Lowest subband of a wire with a stepped section with 350 meV barriers

In this cross-section the outer rectangles reach to infinity. The inner columns are 8, 3 and 4 nm wide, and the inner rows, from the top, 8, 4 and 4 nm high.

  1    2    3    4    5
  6    7   [8]   9   10
 11  [12] [13] [14]  15
 16  [17]  18  [19]  20
 21   22   23   24   25

Brackets mark the well material, with V = 0 and effective mass m = 0.067. Elsewhere V = 350 meV and m = 0.1. Bound the lowest level E of −∇·c∇ + V in the plane, where c = (38.1/m) meV·nm². Then bound the probabilities of some well-occupied rectangles.

Bounds, including those on probabilities, are rounded outwards (lower ones down, upper ones up). Gaps and the probabilities' ranges come from the printed bounds.

In meV and nm, c = 568.7 in the well and 381.0 outside. Motion along any one column or row costs at least that line's one-dimensional lowest level ε.

line | well widths | ε ≥
column 1, 6, 11, 16, 21 | no well | 350
column 2, 7, 12, 17, 22 | 8 nm | 45.3
column 3, 8, 13, 18, 23 | 12 nm | 24.5
column 4, 9, 14, 19, 24 | 8 nm | 45.3
column 5, 10, 15, 20, 25 | no well | 350
row 1, 2, 3, 4, 5 | no well | 350
row 6, 7, 8, 9, 10 | 3 nm | 147.6
row 11, 12, 13, 14, 15 | 15 nm | 17.1
row 16, 17, 18, 19, 20 | 8 nm and 4 nm | 45.2
row 21, 22, 23, 24, 25 | no well | 350

With ε as the potential along the other axis, and the smaller c throughout, the adiabatic bound is E ≥ 51.0 by columns and 59.3 by rows. Hard walls around an 8×8 nm rectangle give E ≤ 568.7×π²/32 ≤ 175.5, already a bound state.

Hersch's method gives each shared border its own number p, and adds p∫ψ² over that border to the energy on one side and −p∫ψ² on the other, which changes nothing in total. Each rectangle then separates into intervals with these Robin coefficients at their ends (c∂ψ/∂n + pψ = 0), and E is at least the lowest rectangle's level. The table gives each interval's two coefficients and its ground state, with rounded constants and coordinates measured within the rectangle, and adds up the exact levels, each rounded down.

rectangle | x ends: ground state | y ends: ground state | level ≥
1 | (open, −30): exp(0.0787x) | (−320, open): exp(−0.840y) | 350 − 2.4 − 268.8 = 78.8
2 | (30, −320): cosh(0.840x + 0.094) | (−20, open): exp(−0.0525y) | 350 − 268.8 − 1.1 = 80.1
3 | (320, 310): cos(0.619x − 0.94) | (−400, open): exp(−1.05y) | 350 + 145.8 − 420.0 = 75.8
4 | (−310, 310): exp(−0.814x) | (−80, open): exp(−0.210y) | 350 − 252.3 − 16.8 = 80.9
5 | (−310, open): exp(−0.814x) | (−70, open): exp(−0.184y) | 350 − 252.3 − 12.9 = 84.8
6 | (open, −100): exp(0.262x) | (−300, 320): sinh(0.787(8−y) + 1.7) | 350 − 26.3 − 236.3 = 87.4
7 | (100, −140): cosh(0.368x + 0.89) | (−290, 20): cosh(0.761(8−y) + 0.069) | 350 − 51.6 − 220.8 = 77.6
8 | (140, 250): cos(0.435x − 0.51) | (−140, 400): sinh(0.241(8−y) + 0.36) | 107.6 − 33.1 = 74.5
9 | (−250, 180): cosh(0.657(4−x) + 0.91) | (−200, 80): cosh(0.525(8−y) + 0.42) | 350 − 164.7 − 105.1 = 80.2
10 | (−180, open): exp(−0.472x) | (−260, 70): cosh(0.682(8−y) + 0.28) | 350 − 85.1 − 177.5 = 87.4
11 | (open, −340): exp(0.892x) | (−10, 300): sin(0.283(4−y) + 0.35) | 350 − 303.5 + 30.5 = 77.0
12 | (340, 40): sin(0.199x + 0.32) | (30, 290): sin(0.302(4−y) + 0.53) | 22.4 + 51.9 = 74.3
13 | (−40, 80): cos(0.112x + 0.56) | (190, 140): cos(0.346y − 0.77) | 7.1 + 68.2 = 75.3
14 | (−80, 340): sin(0.136(4−x) + 0.22) | (120, 200): cos(0.340y − 0.56) | 10.5 + 65.6 = 76.1
15 | (−340, open): exp(−0.892x) | (30, 260): sin(0.336(4−y) + 0.46) | 350 − 303.5 + 42.9 = 89.4
16 | (open, −340): exp(0.892x) | (220, 10): sin(0.296y + 0.47) | 350 − 303.5 + 33.4 = 79.9
17 | (340, 230): sin(0.267x + 0.42) | (340, −30): sin(0.243y + 0.39) | 40.5 + 33.5 = 74.0
18 | (−230, −140): cosh(0.678(3−x) − 0.61) | (180, −190): cosh(0.499y + 1.8) | 350 − 175.0 − 95.0 = 80.0
19 | (140, 330): cos(0.387x − 0.57) | (360, −120): sinh(0.135y + 0.22) | 85.2 − 10.3 = 74.9
20 | (−330, open): exp(−0.866x) | (240, −30): sin(0.223y + 0.34) | 350 − 285.9 + 18.9 = 83.0
21 | (open, −230): exp(0.604x) | (open, −220): exp(0.577y) | 350 − 138.9 − 127.1 = 84.0
22 | (230, 240): sin(0.285(8−x) + 0.42) | (open, −340): exp(0.892y) | 350 + 30.8 − 303.5 = 77.3
23 | (−240, −140): cosh(0.696(3−x) − 0.59) | (open, −180): exp(0.472y) | 350 − 184.6 − 85.1 = 80.3
24 | (140, 210): cos(0.413x − 0.73) | (open, −360): exp(0.945y) | 350 + 65.1 − 340.2 = 74.9
25 | (−210, open): exp(−0.551x) | (open, −240): exp(0.630y) | 350 − 115.8 − 151.2 = 83.0

Hence E ≥ 74.0, set by rectangle 17. Subdividing tightens this. Each row below uses the optimal p on its grid for the lower bound, and Rayleigh–Ritz with piecewise biquadratic functions for the upper one. Those end in exponential tails.

parts per inner side | per open side | numbers p | lower | upper | gap/upper | time
1 | 1 | 40 | 74.92 | 80.49 | 6.9% | 10 ms
2 | 2 | 180 | 76.46 | 78.34 | 2.4% | 30 ms
4 | 4 | 760 | 77.30 | 77.78 | 0.62% | 0.1 s
8 | 8 | 3120 | 77.58 | 77.70 | 0.15% | 0.4 s
16 | 17 | 13284 | 77.659 | 77.688 | 0.037% | 3.0 s

Against 77.688, the adiabatic 59.3 is 24% too low, Hersch's 74.0 is 4.7% too low, and the hard-wall value is 2.26 times as high.

Add a potential ±v where the ground state has probability P. As a trial state it gives E(±v) ≤ E ± vP, so with E ≤ 77.688, Hersch's lower bounds on E(+v) and E(−v) confine P.

place | v | E(+v) ≥ | E(−v) ≥ | proved range of P | best trial state
12 | 5 | 79.539 | 75.554 | 37.0% to 42.7% | 39.9%
17 | 5 | 79.094 | 75.979 | 28.1% to 34.2% | 31.2%
13 | 5 | 78.143 | 76.989 | 9.1% to 14.0% | 11.5%
14 | 5 | 77.821 | 77.320 | 2.6% to 7.4% | 5.0%
the barrier | 5 | 77.955 | 77.202 | 5.3% to 9.8% | 7.6%